Handy–Bessis bounds for the potential 3/r⁶ + 2r³ (three dimensions, ℓ = 3)

A particle in three dimensions has H = p² + V(r), with V = 3/r⁶ + 2r³ and ħ = 2m = 1. Its angular momentum is ℓ = 3. Bound the lowest level of this sector, E₀.

Bounds, including derived ones, are rounded outwards (lower ones down, upper ones up). Widths and widening factors come from the printed numbers.

The reduced radial function u obeys −u″ + Uu = Eu, with U = 3r⁻⁶ + 12r⁻² + 2r³, and vanishes at the origin faster than any power. The lowest state has no node, so μₜ = ∫rᵗu dr are the moments of a positive measure. For a test function h, (H − E)h = R with
  R = −h″ + (2r³ + 12r⁻² + 3r⁻⁶ − E)h.
At E = E₀, ∫Ru dr = 0. Taking h = rᵗ for any integer t gives
  2μₜ₊₃ − Eμₜ − (t + 3)(t − 4)μₜ₋₂ + 3μₜ₋₆ = 0
With μ₀ = 1, in terms of E, μ₁, μ₋₁, μ₂, μ₋₂, μ₃, μ₋₃, μ₄ and μ₋₄,
  μ₋₆ = (E − 12μ₋₂ − 2μ₃)/3
  μ₋₇ = (Eμ₋₁ − 2μ₂ − 10μ₋₃)/3
  μ₋₅ = (Eμ₁ − 12μ₋₁ − 2μ₄)/3
  μ₋₈ = (−2μ₁ + Eμ₋₂ − 6μ₋₄)/3

Their Hankel matrix must be positive, also when weighted by r. Where that fails, some h has R > 0, which the integral above forbids at E₀. At E = 15,
  h = r³ − 6r² + 11r − 5.09 − 1.2r⁻¹ + r⁻²
  h″ = 6r − 12 − 2.4r⁻³ + 6r⁻⁴
  R = 2r⁶ − 12r⁵ + 22r⁴ − 25.18r³ + 87.6r² − 157r + 16.35 + 150r⁻¹ − 76.08r⁻² − 9r⁻³ − 12r⁻⁴ + 33r⁻⁵ − 15.27r⁻⁶ − 3.6r⁻⁷ + 3r⁻⁸
R is positive for r > 0, with minimum 0.025 at r ≈ 1.45. As h > 0 too, the local energy E + R/h exceeds E, and E₀ > 15 (Barta).
At E = 21,
  h = r⁴ − 11r³ + 45.4r² − 86.8r + 77.7 − 29.7r⁻¹ + 2r⁻² + r⁻³
  h″ = 12r² − 66r + 90.8 − 59.4r⁻³ + 12r⁻⁴ + 12r⁻⁵
  R = 2r⁷ − 22r⁶ + 90.8r⁵ − 194.6r⁴ + 386.4r³ − 1012.8r² + 1760.8r − 1175.7 − 417.9r⁻¹ + 893.4r⁻² − 351r⁻³ + 148.2r⁻⁴ − 260.4r⁻⁵ + 233.1r⁻⁶ − 89.1r⁻⁷ + 6r⁻⁸ + 3r⁻⁹
R is positive for r > 0, with minimum 0.13 at r ≈ 1.03. Here h changes sign at r ≈ 0.823 and 2.36. Kept only where h < 0, so that hR < 0, the test function is a trial state of energy below E, so E₀ < 21.
The table has the best bounds found as more moments are used, each with an exactly checked h. Diagonalization guides the search for E. The interval's width is relative to the first excitation energy in this sector, E₁ − E₀ ≈ 10.6.

moments | matrix size | E₀ | width | seconds
r⁻⁶ to r⁴ | 6 | ≥ 11.9 | — | 0.02
r⁻⁷ to r⁵ | 7 | ≥ 11.9 | — | 0.03
r⁻⁸ to r⁶ | 8 | ≥ 15.4 | — | 0.04
r⁻⁹ to r⁷ | 9 | [16.0, 20.0] | 0.38 | 0.05
r⁻¹¹ to r⁹ | 11 | [17.10, 17.8] | 0.066 | 0.07
r⁻¹³ to r¹¹ | 13 | [17.206, 17.271] | 0.0061 | 0.1
r⁻¹⁵ to r¹³ | 15 | [17.236, 17.2464] | 9.8×10⁻⁴ | 0.2
r⁻¹⁷ to r¹⁵ | 17 | [17.24417, 17.2453] | 1.1×10⁻⁴ | 0.2
r⁻²¹ to r¹⁹ | 21 | [17.244489, 17.2445046] | 1.5×10⁻⁶ | 0.5

With moments from r⁻¹¹ to r⁹: leaving out the matrix weighted by r widens the interval to [15.3, 18.0], by a factor of 3.9.

Let E* be the lowest level for ℓ = 4. With test functions h,
  R = −h″ + (2r³ + 20r⁻² + 3r⁻⁶ − E)h
  2μₜ₊₃ − Eμₜ − (t + 4)(t − 5)μₜ₋₂ + 3μₜ₋₆ = 0
  μ₋₆ = (E − 20μ₋₂ − 2μ₃)/3
  μ₋₇ = (Eμ₋₁ − 2μ₂ − 18μ₋₃)/3
  μ₋₅ = (Eμ₁ − 20μ₋₁ − 2μ₄)/3
At E = 18,
  h = r³ − 33r + 101.4 − 95r⁻¹ + 30r⁻²
  h″ = 6r − 190r⁻³ + 180r⁻⁴
  R = 2r⁶ − 66r⁴ + 184.8r³ − 190r² + 668r − 1825.2 + 1050r⁻¹ + 1488r⁻² − 1707r⁻³ + 420r⁻⁴ − 99r⁻⁵ + 304.2r⁻⁶ − 285r⁻⁷ + 90r⁻⁸
R is positive for r > 0, with minimum 0.085 at r ≈ 1.57. Also h > 0, so E* > 18.
At E = 26,
  h = r⁴ − 11r³ + 46r² − 90.4r + 84.29 − 34.15r⁻¹ + 3r⁻² + r⁻³
  h″ = 12r² − 66r + 92 − 68.3r⁻³ + 18r⁻⁴ + 12r⁻⁵
  R = 2r⁷ − 22r⁶ + 92r⁵ − 206.8r⁴ + 454.58r³ − 1256.3r² + 2202.4r − 1361.54 − 920.1r⁻¹ + 1610.8r⁻² − 673.7r⁻³ + 180r⁻⁴ − 263.2r⁻⁵ + 252.87r⁻⁶ − 102.45r⁻⁷ + 9r⁻⁸ + 3r⁻⁹
R is positive for r > 0, with minimum 0.047 at r ≈ 1.07. Here h changes sign at r ≈ 0.879 and 2.71, so E* < 26.
Moments from r⁻²¹ to r¹⁹ put E* in [21.084052, 21.0840790], and E* − E₀ in [3.8395474, 3.8395900].